# Decoupling the two spins with squares of Cholesky vectors: two lone pairs of trioxidane

Trioxidane (H₂O₃, SMILES OOO, with its heavy atoms numbered from the left). We keep 4 electrons in 4 localized RHF/cc-pVDZ orbitals, and freeze the other 22. Filled in the mean field: 1 = sp(O1), 2 = p(O1). Empty: 3 = outer p(O1), 4 = outer sp(O1). Outer orbitals lie beyond the valence shells. The exchange integrals (pq|pq) listed below are rounded up, to keep the repulsion positive.

H = Σ h_pq E_pq + ½ Σ (pq|rs) (E_pq E_rs − δ_qr E_ps), where E_pq = a†_p↑ a_q↑ + a†_p↓ a_q↓. It is defined by these rounded integrals, in units of 5 millihartree, with h_pq = h_qp and (pq|rs) = (qp|rs) = (rs|pq). Any others are zero.
h11 = −628, h22 = −538, h33 = −232, h44 = −227, h13 = −11, h14 = 110, h23 = 114, h24 = 10, h34 = 1
(11|11) = 182, (11|22) = 146, (11|33) = 127, (11|44) = 150, (22|22) = 155, (22|33) = 131, (22|44) = 123, (33|33) = 119, (33|44) = 111, (44|44) = 134
(12|12) = 21, (13|13) = 9, (14|14) = 34, (23|23) = 31, (24|24) = 7, (34|34) = 14
(11|13) = 5, (11|14) = −46, (11|23) = −41, (11|24) = −4, (11|34) = −2, (22|13) = 3, (22|14) = −34, (22|23) = −40, (22|24) = −3, (22|34) = 1, (33|12) = −3, (33|13) = 4, (33|14) = −28, (33|23) = −31, (33|24) = −2, (33|34) = −2, (44|12) = 3, (44|13) = 2, (44|14) = −32, (44|23) = −30, (44|24) = −3
(12|13) = −9, (12|14) = −1, (12|23) = 1, (12|24) = −4, (12|34) = 15, (13|14) = −2, (13|23) = −3, (13|24) = 6, (13|34) = −5, (14|23) = 24, (14|24) = 3, (23|24) = 2, (24|34) = −2

Proved bounds are rounded outwards, and the gaps between them come from the printed numbers. Means, estimates and other approximate numbers below are rounded one at a time, so a list of them can miss its exact total in the last digit, and one that shows as zero may just be small. The bounds and gains that are used to compare choices come from unrounded coefficients, so a proof with rounded ones can differ from them. Choices that are combined are tuned again together, so their gains do not simply add.

The aim is to bound the lowest energy E of 4 electrons from below. Every level has a state with two electrons of each spin. One spin then has 6 states, against 36 for both together. So the plan is to pay for the repulsion between opposite spins with squares, and to solve what is left for each spin exactly.

## A trial state

H is small enough to diagonalize numerically, so we use the ground state and its energy to choose a short trial state, allowing up to seven configurations and 26 determinants in all. For an upper bound, mix these configurations, where |2200⟩ means a†_1↑ a†_1↓ a†_2↑ a†_2↓ acting on the vacuum, and so on:
φ1 = |2200⟩
φ2 = |↑↑↓↓⟩ − 2|↑↓↑↓⟩ + |↑↓↓↑⟩ + |↓↑↑↓⟩ − 2|↓↑↓↑⟩ + |↓↓↑↑⟩
φ3 = |2020⟩
φ4 = |0202⟩
φ5 = |0220⟩
φ6 = |2002⟩
φ7 = |0022⟩
The determinant |2200⟩ has the energy −2·628 − 2·538 + 182 + 155 + 4·146 − 2·21 = −1453. By the Slater–Condon rules, the lower triangle of ⟨φi|H + 1453|φj⟩ is
φ1: 0
φ2: 144, 7800
φ3: 31, 54, 524
φ4: 34, 54, 0, 690
φ5: 9, −90, 21, 14, 649
φ6: 7, −90, 14, 21, 0, 591
φ7: 0, 144, 34, 31, 7, 9, 1204
Take ψ = 500 φ1 − 9 φ2 − 28 φ3 − 24 φ4 − 7 φ5 − 6 φ6 + 3 φ7. Then ⟨ψ|H + 1453|ψ⟩ = −1546429 and ⟨ψ|ψ⟩ = 252426, so E ≤ −1453 − 1546429/252426 ≤ −1459.12.

## The repulsion between the spins

For one spin, let δn1 be the occupation of orbital 1 less its value in φ1, let T12 = a†_1 a_2 + a†_2 a_1, and so on, and let X_pq be δn_p for p = q and T_pq for p < q. Then
H = −629 + H↑ + H↓ + C, with C = Σ (pq|rs) X_pq↑ X_rs↓.
Here H↑ has all the terms that act only on up electrons, along with the mean field of the down electrons in φ1, and likewise H↓. Eliminate δn4, since the δn add up to zero, and factorize C by Cholesky's method, each time taking the largest remaining diagonal element among the T that excite φ1. With the vectors rounded, and their weights lowered to keep the rest positive,
C = 33.8 L1↑ L1↓ + 13.8 L2↑ L2↓ + 8.6 L3↑ L3↓ + 2.3 L4↑ L4↓ + C′
L1 = T14 − 0.41 δn1 − 0.06 δn2 + 0.12 δn3 − 0.03 T12 − 0.06 T13 + 0.71 T23 + 0.09 T24
L2 = T23 − 0.08 δn1 − 0.61 δn2 − 0.28 δn3 + 0.12 T12 − 0.11 T13 − 0.01 T24
L3 = T13 + 0.23 δn1 − 0.01 δn2 + 0.21 δn3 − 1.02 T12 + 0.71 T24 − 0.57 T34
L4 = T24 − 0.49 δn1 + 0.07 δn2 − 0.29 δn3 + 0.98 T12 + 0.03 T13 − 0.02 T14 − 0.01 T23 + 0.62 T34
Exact elimination shows that the matrix of C′ is positive too, so C′ is a sum of more such terms.

## The plain squares

The square (L↑ + L↓)² shows that L↑ L↓ ≥ −½ L↑² − ½ L↓². Using this for every term cancels the repulsion within each spin too, and leaves each spin the one-electron operator
F = −452.5 − 95 δn1 − 43 δn2 + 197.5 δn3 + 224.5 δn4 − 6.5 T14 − 7 T23 − 0.5 T24
Its lowest eigenvalue, rounded down and checked in exact arithmetic, gives Onsager's bound, E ≥ −629 − 2·452.84 = −1534.68, which is about 75.56 below the upper bound. In φ1, each T_ia from a filled to an empty orbital has ⟨T_ia²⟩ = 1, so these squares have the mean Σ (ia|ia) = 9 + 34 + 31 + 7 = 81.

## Squares that nearly vanish

Let A be the anti-Hermitian partner of L, with a†_i a_a − a†_a a_i in place of each such T_ia, and no other terms. Then L + A annihilates φ1. For any w > 0 and any y,
w |L↑ + y A↑ + L↓/4w|² = ½ L↑ L↓ + w |L↑ + y A↑|² + L↓²/16w,
where |B|² = B†B, and the same square with the spins exchanged pays for the other half. The plain square has w = ¼ and y = 0. With y near 1, a larger w lowers φ1 less, but lowers the state that L excites more. Suppose that L has the weight K, and that the state excited by its first T lies Δ above φ1 in F. If nothing else mattered, the best values would be w = √(Δ² + K²)/4K and y = Δ/√(Δ² + K²), and would raise the bound by K + Δ − √(Δ² + K²).

That estimate takes each vector alone, and ignores all other states and terms. The last column is what each really adds to those above it, with every w and y tuned (computed, not proved).

| vector | K | Δ | estimated w | estimated gain | computed gain |
| --- | --- | --- | --- | --- | --- |
| L1 | 33.8 | 319.5 | 2.4 | 32.02 | 44.67 |
| L2 | 13.8 | 240.5 | 4.4 | 13.40 | 12.09 |
| L3 | 8.6 | 292.5 | 8.5 | 8.47 | 14.11 |
| L4 | 2.3 | 267.5 | 29.1 | 2.29 | 2.00 |

Treat L1, L2, L3 and L4, and keep the plain squares for the rest. Each spin is then left with the matrix F − Σ K (w |L + y A|² + L²/16w − ½ L²). Rounding can spoil the best w and y, so for a proof we tune them three times, with different safety margins, and keep the best rounded set.
Tuning gives (w, y) = (1.31, 0.92) for L1, (w, y) = (1.3, 0.98) for L2, (w, y) = (3.4, 1.07) for L3 and (w, y) = (2.1, 0.98) for L4. With one spin's occupations written in a row, the diagonal elements of its matrix are then about
1100: −416.4, 1010: −379.1, 0110: −327.5, 1001: −305.0, 0101: −313.8, 0011: −393.8
Its lowest eigenvector has a weight of about 1.00 on the mean field, and its lowest eigenvalue is at least −416.41. So E ≥ −629 − 2·416.41 = −1461.82.

The lower bound is at most 2.70 below the upper bound. Evaluating each nonnegative part in ψ shows where that slack lies.

| part | slack |
| --- | --- |
| the squares for L1 | 0.55 |
| the squares for L2 | 0.56 |
| the squares for L3 | 0.34 |
| the squares for L4 | 0.14 |
| the plain squares for the rest of C | 0.74 |
| each spin's matrix, above its lowest eigenvalue | 0.37 |

We also tried measuring each X in the squares from a new centre, found by a numerical search. A proof with the new centres raises the bound by only about 0.02, so keep the simpler one.

## Result

So −1461.82 ≤ E ≤ −1459.12 is proved for this Hamiltonian. The window is 2.70 wide (about 14 millihartree), against the 6.12 by which the upper bound lies below the mean-field determinant. Diagonalizing in floating point gives E ≈ −1459.30, which isn't part of the proof.

# The same method for one C–N σ bond and one N–H σ bond of morpholine

Morpholine (C₄H₉NO, SMILES C1COCCN1, with its heavy atoms numbered from the left). Bond lengths in Å: C5–N 1.45; N–H15 1.02. We keep 4 electrons in 4 delocalized RHF/6-31G orbitals, named by their main parts, and freeze the other 44. Filled in the mean field: 1 = σ(C5–N) + σ(N–H15), 2 = σ(C5–N) − σ(N–H15). Empty: 3 = σ*(N–H15) − σ*(C5–N), 4 = σ*(N–H15) + σ*(C5–N). The exchange integrals (pq|pq) listed below are rounded up, to keep the repulsion positive.

H = Σ h_pq E_pq + ½ Σ (pq|rs) (E_pq E_rs − δ_qr E_ps), where E_pq = a†_p↑ a_q↑ + a†_p↓ a_q↓. It is defined by these rounded integrals, in units of 5 millihartree, with h_pq = h_qp and (pq|rs) = (qp|rs) = (rs|pq). Any others are zero.
h11 = −539, h22 = −452, h33 = −296, h44 = −284, h12 = 3, h13 = −63, h14 = 6, h23 = 3, h24 = 44, h34 = −2
(11|11) = 138, (11|22) = 117, (11|33) = 119, (11|44) = 113, (22|22) = 115, (22|33) = 106, (22|44) = 112, (33|33) = 112, (33|44) = 106, (44|44) = 116
(12|12) = 28, (13|13) = 27, (14|14) = 11, (23|23) = 15, (24|24) = 28, (34|34) = 23
(11|13) = 26, (11|14) = −2, (11|23) = −2, (11|24) = −12, (11|34) = −1, (22|12) = −3, (22|13) = 14, (22|14) = −2, (22|24) = −15, (22|34) = 2, (33|12) = −3, (33|13) = 18, (33|14) = −2, (33|24) = −6, (33|34) = 2, (44|12) = 1, (44|13) = 14, (44|14) = −1, (44|23) = −2, (44|24) = −17, (44|34) = −1
(12|13) = −1, (12|14) = 4, (12|23) = −10, (12|34) = −22, (13|14) = −1, (13|23) = −2, (13|24) = −19, (14|23) = −10, (14|24) = 2, (14|34) = −7, (23|24) = 2, (23|34) = 13

The aim is to bound the lowest energy E of 4 electrons from below. Every level has a state with two electrons of each spin. One spin then has 6 states, against 36 for both together.

## A trial state

H is small enough to diagonalize numerically, so we use the ground state and its energy to choose a short trial state, allowing up to seven configurations and 26 determinants in all. For an upper bound, mix these configurations, where |2200⟩ means a†_1↑ a†_1↓ a†_2↑ a†_2↓ acting on the vacuum, and so on:
φ1 = |2200⟩
φ2 = |↑↑↓↓⟩ + |↑↓↑↓⟩ − 2|↑↓↓↑⟩ − 2|↓↑↑↓⟩ + |↓↑↓↑⟩ + |↓↓↑↑⟩
φ3 = |2002⟩
φ4 = |0220⟩
φ5 = |2020⟩
φ6 = |0202⟩
φ7 = |0022⟩
The determinant |2200⟩ has the energy −2·539 − 2·452 + 138 + 115 + 4·117 − 2·28 = −1317. By the Slater–Condon rules, the lower triangle of ⟨φi|H + 1317|φj⟩ is
φ1: 0
φ2: 114, 5352
φ3: 28, −18, 355
φ4: 27, −18, 0, 442
φ5: 15, −132, 23, 28, 319
φ6: 11, −132, 28, 23, 0, 468
φ7: 0, 114, 27, 28, 11, 15, 763
Take ψ = 200 φ1 − 5 φ2 − 15 φ3 − 12 φ4 − 9 φ5 − 5 φ6 + 2 φ7. Then ⟨ψ|H + 1317|ψ⟩ = −293748 and ⟨ψ|ψ⟩ = 40779, so E ≤ −1317 − 293748/40779 ≤ −1324.20.

## The repulsion between the spins

For one spin, let δn1 be the occupation of orbital 1 less its value in φ1, let T12 = a†_1 a_2 + a†_2 a_1, and so on, and let X_pq be δn_p for p = q and T_pq for p < q. Then
H = −487 + H↑ + H↓ + C, with C = Σ (pq|rs) X_pq↑ X_rs↓.
Eliminate δn4, since the δn add up to zero, and factorize C by Cholesky's method, each time taking the largest remaining diagonal element among the T that excite φ1. With the vectors rounded, and their weights lowered to keep the rest positive,
C = 27.8 L1↑ L1↓ + 14.7 L2↑ L2↓ + 14 L3↑ L3↓ + 4 L4↑ L4↓ + C′
L1 = T24 + 0.18 δn1 + 0.07 δn2 + 0.39 δn3 − 0.68 T13 + 0.07 T14 + 0.07 T23
L2 = T23 − 0.02 δn1 + 0.13 δn2 + 0.08 δn3 − 0.67 T12 − 0.05 T13 − 0.68 T14 + 0.87 T34
L3 = T13 + 1.09 δn1 + 0.1 δn2 + 0.81 δn3 − 0.11 T12 − 0.01 T14 − 0.01 T24 + 0.05 T34
L4 = T14 − 0.34 δn1 + 0.04 δn2 − 0.21 δn3 − 0.67 T12 − 0.01 T13 − 0.03 T23 + 0.01 T24 + 0.42 T34
Exact elimination shows that the matrix of C′ is positive too, so C′ is a sum of more such terms.

## The plain squares

The square (L↑ + L↓)² shows that L↑ L↓ ≥ −½ L↑² − ½ L↓². Using this for every term cancels the repulsion within each spin too, and leaves each spin the one-electron operator
F = −455.5 − 131 δn1 − 81 δn2 + 65.5 δn3 + 77 δn4 − 1.5 T12 + 3.5 T13 − 0.5 T14 − 0.5 T23 − 2.5 T24 − T34
Its lowest eigenvalue, rounded down and checked in exact arithmetic, gives Onsager's bound, E ≥ −487 − 2·455.61 = −1398.22, which is about 74.02 below the upper bound. In φ1, each T_ia from a filled to an empty orbital has ⟨T_ia²⟩ = 1, so these squares have the mean Σ (ia|ia) = 27 + 11 + 15 + 28 = 81.

## Squares that nearly vanish

The last column is what each really adds to those above it, with every w and y tuned (computed, not proved).

| vector | K | Δ | estimated w | estimated gain | computed gain |
| --- | --- | --- | --- | --- | --- |
| L1 | 27.8 | 158 | 1.4 | 25.37 | 33.62 |
| L2 | 14.7 | 146.5 | 2.5 | 13.96 | 21.12 |
| L3 | 14 | 196.5 | 3.5 | 13.50 | 12.28 |
| L4 | 4 | 208 | 13.0 | 3.96 | 3.60 |

Treat L1, L2, L3 and L4, and keep the plain squares for the rest.
Tuning gives (w, y) = (0.96, 0.92) for L1, (w, y) = (1.22, 1.05) for L2, (w, y) = (1.14, 1.01) for L3 and (w, y) = (1.78, 1) for L4. With one spin's occupations written in a row, the diagonal elements of its matrix are then about
1100: −420.3, 1010: −397.1, 0110: −364.1, 1001: −389.5, 0101: −329.5, 0011: −415.4
Its lowest eigenvector has a weight of about 1.00 on the mean field, and its lowest eigenvalue is at least −420.33. So E ≥ −487 − 2·420.33 = −1327.66.

The lower bound is at most 3.46 below the upper bound.

| part | slack |
| --- | --- |
| the squares for L1 | 0.25 |
| the squares for L2 | 0.50 |
| the squares for L3 | 0.92 |
| the squares for L4 | 0.21 |
| the plain squares for the rest of C | 0.98 |
| each spin's matrix, above its lowest eigenvalue | 0.60 |

We also tried measuring each X in the squares from a new centre, found by a numerical search. A proof with the new centres raises the bound by only about 0.16, so keep the simpler one.

## Result

So −1327.66 ≤ E ≤ −1324.20 is proved for this Hamiltonian. The window is 3.46 wide (about 17 millihartree), against the 7.2 by which the upper bound lies below the mean-field determinant. Diagonalizing in floating point gives E ≈ −1324.45, which isn't part of the proof.

# The same method for 6 electrons in 5 orbitals of dichlorosilylene with its Cl1–Si and Si–Cl3 bonds stretched to 2.80 Å

Dichlorosilylene (Cl₂Si, SMILES Cl[Si]Cl, with its heavy atoms numbered from the left), with its Cl1–Si and Si–Cl3 bonds stretched from 2.05 to 2.80 Å. It lies in the yz plane. We keep 6 electrons in 5 localized RHF/cc-pVDZ orbitals, and freeze the other 42. Filled in the mean field: 1 = px(Cl1), 2 = p(Cl1), 3 = σ(Cl1–Si). Empty: 4 = σ*(Cl1–Si), 5 = px(Si). The exchange integrals (pq|pq) listed below are rounded up, to keep the repulsion positive.

H = Σ h_pq E_pq + ½ Σ (pq|rs) (E_pq E_rs − δ_qr E_ps), where E_pq = a†_p↑ a_q↑ + a†_p↓ a_q↓. It is defined by these rounded integrals, in units of 10 millihartree, with h_pq = h_qp and (pq|rs) = (qp|rs) = (rs|pq). Any others are zero.
h11 = −260, h22 = −261, h33 = −255, h44 = −162, h55 = −126, h15 = 17, h24 = 1, h34 = −48
(11|11) = 51, (11|22) = 45, (11|33) = 41, (11|44) = 27, (11|55) = 19, (22|22) = 51, (22|33) = 41, (22|44) = 27, (22|55) = 18, (33|33) = 47, (33|44) = 32, (33|55) = 23, (44|44) = 34, (44|55) = 30, (55|55) = 36
(12|12) = 3, (13|13) = 3, (14|14) = 1, (15|15) = 2, (23|23) = 3, (24|24) = 1, (34|34) = 9, (35|35) = 1, (45|45) = 2
(11|15) = −5, (11|34) = 11, (22|15) = −4, (22|34) = 11, (33|15) = −2, (33|34) = 8, (44|34) = −2, (55|15) = 2, (55|34) = −6
(13|14) = 1, (13|45) = −1, (15|34) = −2, (23|24) = 1, (35|45) = −1

The aim is to bound the lowest energy E of 6 electrons from below. Every level has a state with three electrons of each spin. One spin then has 10 states, against 100 for both together.

## A trial state

H is small enough to diagonalize numerically, so we use the ground state and its energy to choose a short trial state, allowing up to seven configurations and 26 determinants in all. For an upper bound, mix these configurations, where |22↑↓0⟩ means a†_1↑ a†_1↓ a†_2↑ a†_2↓ a†_3↑ a†_4↓ acting on the vacuum, and so on:
φ1 = |22200⟩
φ2 = |22020⟩
φ3 = |22↑↓0⟩ − |22↓↑0⟩
φ4 = |↑2↑↓↓⟩ − |↑2↓↑↓⟩ − |↓2↑↓↑⟩ + |↓2↓↑↑⟩
φ5 = |2↑2↓0⟩ − |2↓2↑0⟩
φ6 = |02202⟩
φ7 = |↑220↓⟩ − |↓220↑⟩
The determinant |22200⟩ has the energy −2·260 − 2·261 − 2·255 + 51 + 51 + 47 + 4·45 + 4·41 + 4·41 − 2·3 − 2·3 − 2·3 = −913. By the Slater–Condon rules, the lower triangle of ⟨φi|H + 913|φj⟩ is
φ1: 0
φ2: 9, 69
φ3: 4, −16, 70
φ4: −8, −6, 8, 294
φ5: 2, 0, 0, 0, 36
φ6: 2, 0, 0, −6, 0, 83
φ7: 0, 0, −6, −56, 0, 14, 38
Take ψ = 100 φ1 − 14 φ2 − 9 φ3 + 3 φ4 − 5 φ5 − 3 φ6 + 4 φ7. Then ⟨ψ|H + 913|ψ⟩ = −21405 and ⟨ψ|ψ⟩ = 10485, so E ≤ −913 − 21405/10485 ≤ −915.04.

## The repulsion between the spins

For one spin, let δn1 be the occupation of orbital 1 less its value in φ1, let T12 = a†_1 a_2 + a†_2 a_1, and so on, and let X_pq be δn_p for p = q and T_pq for p < q. Then
H = −403 + H↑ + H↓ + C, with C = Σ (pq|rs) X_pq↑ X_rs↓.
Eliminate δn5, since the δn add up to zero, and factorize C by Cholesky's method, each time taking the largest remaining diagonal element among the T that excite φ1. With the vectors rounded, and their weights lowered to keep the rest positive,
C = 8.9 L1↑ L1↓ + 1.5 L2↑ L2↓ + 0.9 L3↑ L3↓ + 0.9 L4↑ L4↓ + 0.9 L5↑ L5↓ + C′
L1 = T34 + 1.89 δn1 + 1.89 δn2 + 1.56 δn3 + 0.44 δn4 − 0.22 T15
L2 = T15 − 2.1 δn1 − 1.47 δn2 − 0.6 δn3 − 0.73 δn4 − 0.03 T34
L3 = T14 + T13
L4 = T24 + T23
L5 = T35 − T45
Exact elimination shows that the matrix of C′ is positive too, so C′ is a sum of more such terms.

## The plain squares

The square (L↑ + L↓)² shows that L↑ L↓ ≥ −½ L↑² − ½ L↓². Using this for every term cancels the repulsion within each spin too, and leaves each spin the one-electron operator
F = −262 − 16 δn1 − 16 δn2 − 28.5 δn3 − 13.5 δn4 − 26.5 δn5 − 3.5 T15 + T24 + 8.5 T34
Its lowest eigenvalue, rounded down and checked in exact arithmetic, gives Onsager's bound, E ≥ −403 − 2·277.53 = −958.06, which is about 43.02 below the upper bound. In φ1, each T_ia from a filled to an empty orbital has ⟨T_ia²⟩ = 1, so these squares have the mean Σ (ia|ia) = 1 + 2 + 1 + 9 + 1 = 14.

## Squares that nearly vanish

The last column is what each really adds to those above it, with every w and y tuned (computed, not proved).

| vector | K | Δ | estimated w | estimated gain | computed gain |
| --- | --- | --- | --- | --- | --- |
| L1 | 8.9 | 15 | 0.5 | 6.46 | 5.01 |
| L2 | 1.5 | −10.5 | no room | no room | 0.13 |
| L3 | 0.9 | 2.5 | 0.7 | 0.74 | 0.05 |
| L4 | 0.9 | 2.5 | 0.7 | 0.74 | 0.73 |
| L5 | 0.9 | 2 | 0.6 | 0.71 | 0.11 |

Treat L1, and keep the plain squares for the rest.
Tuning gives (w, y) = (0.26, 0.93) for L1. With one spin's occupations written in a row, the lowest diagonal elements of its matrix are then about
11100: −259.6, 01110: −259.5, 11001: −260.0, 10101: −270.2, 01101: −270.5, 10011: −263.8, 01011: −264.1, 00111: −270.3
Its lowest eigenvector has a weight of about 0.03 on the mean field, and its lowest eigenvalue is at least −275.02. So E ≥ −403 − 2·275.02 = −953.04.

The lower bound is at most 38.00 below the upper bound.

| part | slack |
| --- | --- |
| the squares for L1 | 3.52 |
| the plain squares for the rest of C | 5.74 |
| each spin's matrix, above its lowest eigenvalue | 28.74 |

## Recentring

Each spin can now move away from the mean field without paying for the repulsion between the two spins' displacements. To make it pay, measure each X from a new centre x. Then
C = Σ (pq|rs) [(X↑ − x)_pq (X↓ − x)_rs + x_pq (X↑ + X↓ − x)_rs].
Treat the first term as before, with the same A, and give each spin its own linear term and half of the constant. The best centres are the means of the X in the lowest state, or mixture of states, that results.

In the present eigenvector, the largest means are about −0.95 for δn1, 0.95 for δn5 and −0.84 for T34. With every vector treated, and the centres tuned to suit, going back to the plain square would lose about 0.82 for L2, 0.61 for L3, 0.67 for L4 and 0.61 for L5 (computed, not proved). So treat L2, L3, L4 and L5 too. For that choice, a numerical search leads to the centres −0.14 for δn1, −0.03 for δn2, −0.02 for δn3, 0.03 for δn4, 0.16 for δn5, −0.06 for T15, 0.01 for T23, −0.21 for T24 and 0.04 for T34.
Tuning gives (w, y) = (0.36, 0.79) for L1, (w, y) = (0.31, 0.62) for L2, (w, y) = (0.69, 0.91) for L3, (w, y) = (1.05, 0.93) for L4 and (w, y) = (0.73, 0.92) for L5. With one spin's occupations written in a row, the lowest diagonal elements of its matrix are then about
11100: −258.8, 10110: −254.6, 01110: −252.7, 11001: −253.1, 10101: −258.3, 01101: −258.3, 10011: −253.2, 00111: −256.7
Its lowest eigenvector has a weight of about 0.97 on the mean field, and its lowest eigenvalue is at least −258.95. So E ≥ −403 − 2·258.95 = −920.9.

The lower bound is at most 5.86 below the upper bound.

| part | slack |
| --- | --- |
| the squares for L1 | 2.03 |
| the squares for L2 | 0.91 |
| the squares for L3 | 0.26 |
| the squares for L4 | 0.22 |
| the squares for L5 | 0.25 |
| the plain squares for the rest of C | 1.46 |
| each spin's matrix, above its lowest eigenvalue | 0.72 |
| rounding of the total and of the rows above | 0.01 |

## Result

So −920.90 ≤ E ≤ −915.04 is proved for this Hamiltonian. The window is 5.86 wide (about 59 millihartree), against the 2.04 by which the upper bound lies below the mean-field determinant. Diagonalizing in floating point gives E ≈ −915.13, which isn't part of the proof.

# The same method for 10 electrons in 6 orbitals of CuF₂⁻ with its Cu–F3 bond stretched to 2.05 Å

CuF₂⁻, linear at the metal, with its Cu–F3 bond stretched from 1.78 to 2.05 Å. It lies along z. We keep 10 electrons in 6 localized RHF/def2-SVP orbitals, and freeze the other 38. Filled in the mean field: 1 = s(F2), 2 = pz(F2), 3 = px(F2), 4 = py(F2), 5 = dz²(Cu). Empty: 6 = s(Cu). The exchange integrals (pq|pq) listed below are rounded up, to keep the repulsion positive.

H = Σ h_pq E_pq + ½ Σ (pq|rs) (E_pq E_rs − δ_qr E_ps), where E_pq = a†_p↑ a_q↑ + a†_p↓ a_q↓. It is defined by these rounded integrals, in units of 5 millihartree, with h_pq = h_qp and (pq|rs) = (qp|rs) = (rs|pq). Any others are zero.
h11 = −1415, h22 = −1225, h33 = −1239, h44 = −1239, h55 = −690, h66 = −540, h12 = 6, h15 = −19, h16 = 96, h25 = 40, h26 = −130, h56 = −67
(11|11) = 174, (11|22) = 161, (11|33) = 166, (11|44) = 166, (11|55) = 60, (11|66) = 61, (22|22) = 162, (22|33) = 150, (22|44) = 150, (22|55) = 63, (22|66) = 61, (33|33) = 172, (33|44) = 155, (33|55) = 57, (33|66) = 59, (44|44) = 172, (44|55) = 57, (44|66) = 59, (55|55) = 176, (55|66) = 83, (66|66) = 61
(12|12) = 33, (13|13) = 34, (14|14) = 34, (15|15) = 1, (16|16) = 5, (23|23) = 9, (24|24) = 9, (25|25) = 1, (26|26) = 7, (34|34) = 9, (36|36) = 2, (46|46) = 2, (56|56) = 14
(11|12) = 1, (11|15) = 2, (11|16) = −16, (11|25) = −4, (11|26) = 23, (11|56) = 4, (22|12) = 5, (22|15) = 2, (22|16) = −13, (22|25) = −4, (22|26) = 22, (22|56) = 5, (33|12) = 3, (33|15) = 1, (33|16) = −15, (33|25) = −3, (33|26) = 21, (33|56) = 3, (44|12) = 3, (44|15) = 1, (44|16) = −15, (44|25) = −3, (44|26) = 21, (44|56) = 3, (55|12) = −11, (55|15) = 1, (55|25) = −4, (55|26) = −7, (55|56) = 37, (66|12) = −7, (66|15) = 1, (66|16) = −2, (66|25) = −1, (66|26) = −1, (66|56) = 10
(12|15) = −1, (12|16) = 6, (12|25) = 2, (12|56) = −2, (13|23) = 1, (13|36) = −3, (14|24) = 1, (14|46) = −3, (15|56) = 1, (16|25) = 1, (16|26) = −4, (23|36) = 1, (24|46) = 1, (25|26) = −1, (25|56) = −2, (26|56) = −1

The aim is to bound the lowest energy E of 10 electrons from below. Every level has a state with five electrons of each spin. One spin then has 6 states, against 36 for both together.

## A trial state

H is small enough to diagonalize numerically, so we use the ground state and its energy to choose a short trial state, allowing up to seven configurations and 26 determinants in all. For an upper bound, mix these configurations, where |2222↑↓⟩ means a†_1↑ a†_1↓ a†_2↑ a†_2↓ a†_3↑ a†_3↓ a†_4↑ a†_4↓ a†_5↑ a†_6↓ acting on the vacuum, and so on:
φ1 = |222220⟩
φ2 = |222202⟩
φ3 = |2222↑↓⟩ − |2222↓↑⟩
φ4 = |202222⟩
φ5 = |2↑222↓⟩ − |2↓222↑⟩
φ6 = |↑↓2222⟩ − |↓↑2222⟩
The determinant |222220⟩ has the energy −2·1415 − 2·1225 − 2·1239 − 2·1239 − 2·690 + 174 + 162 + 172 + 172 + 176 + 4·161 + 4·166 + 4·166 + 4·60 + 4·150 + 4·150 + 4·63 + 4·155 + 4·57 + 4·57 − 2·33 − 2·34 − 2·34 − 2·1 − 2·9 − 2·9 − 2·1 − 2·9 = −6280. By the Slater–Condon rules, the lower triangle of ⟨φi|H + 6280|φj⟩ is
φ1: 0
φ2: 14, 169
φ3: 2, −52, 126
φ4: 7, 1, 2, 279
φ5: 4, 4, −28, −42, 192
φ6: 8, 0, 2, −30, −20, 958
Take ψ = 100 φ1 − 10 φ2 − 6 φ3 − 3 φ4 − 3 φ5 − φ6. Then ⟨ψ|H + 6280|ψ⟩ = −19875 and ⟨ψ|ψ⟩ = 10201, so E ≤ −6280 − 19875/10201 ≤ −6281.94.

## The repulsion between the spins

For one spin, let δn1 be the occupation of orbital 1 less its value in φ1, let T12 = a†_1 a_2 + a†_2 a_1, and so on, and let X_pq be δn_p for p = q and T_pq for p < q. Then
H = −3226 + H↑ + H↓ + C, with C = Σ (pq|rs) X_pq↑ X_rs↓.
Eliminate δn6, since the δn add up to zero, and factorize C by Cholesky's method, each time taking the largest remaining diagonal element among the T that excite φ1. With the vectors rounded, and their weights lowered to keep the rest positive,
C = 13.9 L1↑ L1↓ + 6.8 L2↑ L2↓ + 2.6 L3↑ L3↓ + 1.9 L4↑ L4↓ + 1.9 L5↑ L5↓ + C′
L1 = T56 − 0.43 δn1 − 0.36 δn2 − 0.5 δn3 − 0.5 δn4 + 1.93 δn5 − 0.14 T12 + 0.07 T15 − 0.14 T25 − 0.07 T26
L2 = T26 + 3.4 δn1 + 3.27 δn2 + 3.1 δn3 + 3.1 δn4 − 0.59 δn5 − 0.02 T12 + 0.01 T15 − 0.58 T16 − 0.16 T25
L3 = T16 − 0.22 δn1 + 0.7 δn2 − 0.29 δn3 − 0.29 δn4 − 0.12 δn5 + 2.18 T12 + 0.01 T15 + 0.14 T25 − 0.02 T26
L4 = T36 − 1.5 T13 + 0.5 T23
L5 = T46 − 1.5 T14 + 0.5 T24
Exact elimination shows that the matrix of C′ is positive too, so C′ is a sum of more such terms.

## The plain squares

The square (L↑ + L↓)² shows that L↑ L↓ ≥ −½ L↑² − ½ L↓². Using this for every term cancels the repulsion within each spin too, and leaves each spin the one-electron operator
F = −1542 − 101.5 δn1 + 36.5 δn2 + 48 δn3 + 48 δn4 + 40 δn5 + 60.5 δn6 + 6 T12 − 7.5 T15 − 10.5 T16 + 9 T25 + 16.5 T26 + 14 T56
Its lowest eigenvalue, rounded down and checked in exact arithmetic, gives Onsager's bound, E ≥ −3226 − 2·1558.4 = −6342.8, which is about 60.86 below the upper bound. In φ1, each T_ia from a filled to an empty orbital has ⟨T_ia²⟩ = 1, so these squares have the mean Σ (ia|ia) = 5 + 7 + 2 + 2 + 14 = 30.

## Squares that nearly vanish

The last column is what each really adds to those above it, with every w and y tuned (computed, not proved).

| vector | K | Δ | estimated w | estimated gain | computed gain |
| --- | --- | --- | --- | --- | --- |
| L1 | 13.9 | 20.5 | 0.4 | 9.63 | 11.41 |
| L2 | 6.8 | 24 | 0.9 | 5.86 | 8.61 |
| L3 | 2.6 | 162 | 15.6 | 2.58 | 5.59 |
| L4 | 1.9 | 12.5 | 1.7 | 1.76 | 1.34 |
| L5 | 1.9 | 12.5 | 1.7 | 1.76 | 1.26 |

Treat L1, L2, L3, L4 and L5, and keep the plain squares for the rest.
Tuning gives (w, y) = (0.27, 0.9) for L1, (w, y) = (0.32, 1.57) for L2, (w, y) = (0.88, 2.48) for L3, (w, y) = (1.05, 1.4) for L4 and (w, y) = (1.05, 1.4) for L5. With one spin's occupations written in a row, the diagonal elements of its matrix are then about
111110: −1539.3, 111101: −1531.5, 111011: −1544.2, 110111: −1544.2, 101111: −1538.2, 011111: −1422.8
Its lowest eigenvector has a weight of about 0.73 on the mean field, and its lowest eigenvalue is at least −1544.36. So E ≥ −3226 − 2·1544.36 = −6314.72.

The lower bound is at most 32.78 below the upper bound.

| part | slack |
| --- | --- |
| the squares for L1 | 6.26 |
| the squares for L2 | 5.11 |
| the squares for L3 | 9.50 |
| the squares for L4 | 0.82 |
| the squares for L5 | 0.82 |
| the plain squares for the rest of C | 1.11 |
| each spin's matrix, above its lowest eigenvalue | 9.16 |

## Recentring

Each spin can now move away from the mean field without paying for the repulsion between the two spins' displacements. To make it pay, measure each X from a new centre x.

In the present eigenvector, the largest means are about −0.26 for δn5, 0.27 for δn6 and −0.88 for T56. A numerical search leads to the centres −0.06 for δn2, −0.1 for δn5, 0.16 for δn6, 0.01 for T12, 0.01 for T15, 0.01 for T16, −0.15 for T25, −0.16 for T26 and −0.1 for T56.
Tuning gives (w, y) = (0.37, 0.92) for L1, (w, y) = (0.38, 1.14) for L2, (w, y) = (0.53, 1.28) for L3, (w, y) = (1.01, 1.06) for L4 and (w, y) = (1.01, 1.06) for L5. With one spin's occupations written in a row, the diagonal elements of its matrix are then about
111110: −1533.6, 111101: −1524.9, 111011: −1532.7, 110111: −1532.7, 101111: −1521.2, 011111: −1387.9
Its lowest eigenvector has a weight of about 1.00 on the mean field, and its lowest eigenvalue is at least −1533.64. So E ≥ −3226 − 2·1533.64 = −6293.28.

The lower bound is at most 11.34 below the upper bound.

| part | slack |
| --- | --- |
| the squares for L1 | 4.28 |
| the squares for L2 | 3.72 |
| the squares for L3 | 0.84 |
| the squares for L4 | 0.25 |
| the squares for L5 | 0.25 |
| the plain squares for the rest of C | 1.59 |
| each spin's matrix, above its lowest eigenvalue | 0.41 |

## Result

So −6293.28 ≤ E ≤ −6281.94 is proved for this Hamiltonian. The window is 11.34 wide (about 57 millihartree), against the 1.94 by which the upper bound lies below the mean-field determinant. Diagonalizing in floating point gives E ≈ −6282.04, which isn't part of the proof.